Ground state of 5 particles with the Yukawa repulsion exp(−r)/r in a 2D harmonic trap

5 identical classical particles move in 2 dimensions, each with the energy U = ρ²/2 at distance ρ from the centre. Each of the 10 pairs adds v = exp(−r)/r, with r the straight-line distance. Enclose the lowest energy E₀ over all configurations.

Bounds are rounded outwards (lower ones down, upper ones up). Gaps come from the printed bounds.

The tangent in r² at r = 1.43 gives v ≥ 0.37067 − 0.099433r² (rounded outwards). As Σ_pairs r² ≤ 5 Σρ², each particle is left with U − 0.497165ρ² ≥ 0, and E₀ ≥ 3.706. A regular 5-gon at ρ = 0.94 has the distances 1.105, 1.788. Unrounded, they give v = 0.299718, 0.0935671, with U = 0.4418, so E₀ ≤ 4.17543.

The best of 600 numerical descents (5 mirror lines), with its particles grouped by ρ, and with distances and energies from the unrounded positions:
particles | ρ | azimuths φ (°) | nearest r | ΣU | Σv within
5 | 0.942 | 0 72 144 216 288 | 1.108 | 2.219892 | 1.955481
The total, verified and rounded up, gives E₀ ≤ 4.17538.

Let K(x, x′) = Σ_m K_m(ρ, ρ′) cos m(φ − φ′). If each K_m is a positive semidefinite form in a few functions of ρ, then Σ_ij K, with i = j included, is a sum of squares. Subtracting it and sharing the one-body terms among the pairs gives E₀ ≥ 10 min [v − 2K(x, x′) + W(x) + W(x′)] with W = [U − K(x, x)]/4. With functions adapted to the trial configuration above, a semidefinite program picks K at sampled positions, and the minimum is then bounded rigorously on small cells, and far out by the growth of U. Its dual, the relaxed optimum, is a pair distribution that no configuration need have. The table gives its (uncertified) particle count and mean ρ. Gaps are relative to 5a|v′(a)| = 3.13, with a = 1.11 the median nearest distance.
functions for m = 0, 1, … | relaxed optimum | lower bound | gap | seconds
2 1 | 5 at 0.9 | 3.718 | 15% | 5.9
3 1 1 1 | 5 at 0.87 | 3.971 | 6.5% | 6.2
4 2 2 1 1 1 | 5 at 0.93 | 4.17192 | 0.11% | 6.9
5 3 3 2 2 2 1 1 | 5 at 0.94 | 4.17519 | 0.0061% | 7.0

A harmonic costs nothing on a thin ring where its own sum vanishes. On the trial's largest row, the unrounded angles give Σ_ij cos m(φ − φ′) = 0, 0, 0, 0, 25, 0, 0 for m = 1 to 7. Most of the best kernel's gap of 0.00019 is lost in passing from sampled positions to whole cells.

In all, 4.17519 ≤ E₀ ≤ 4.17538, a gap of 0.0061% against the tangent's 15%.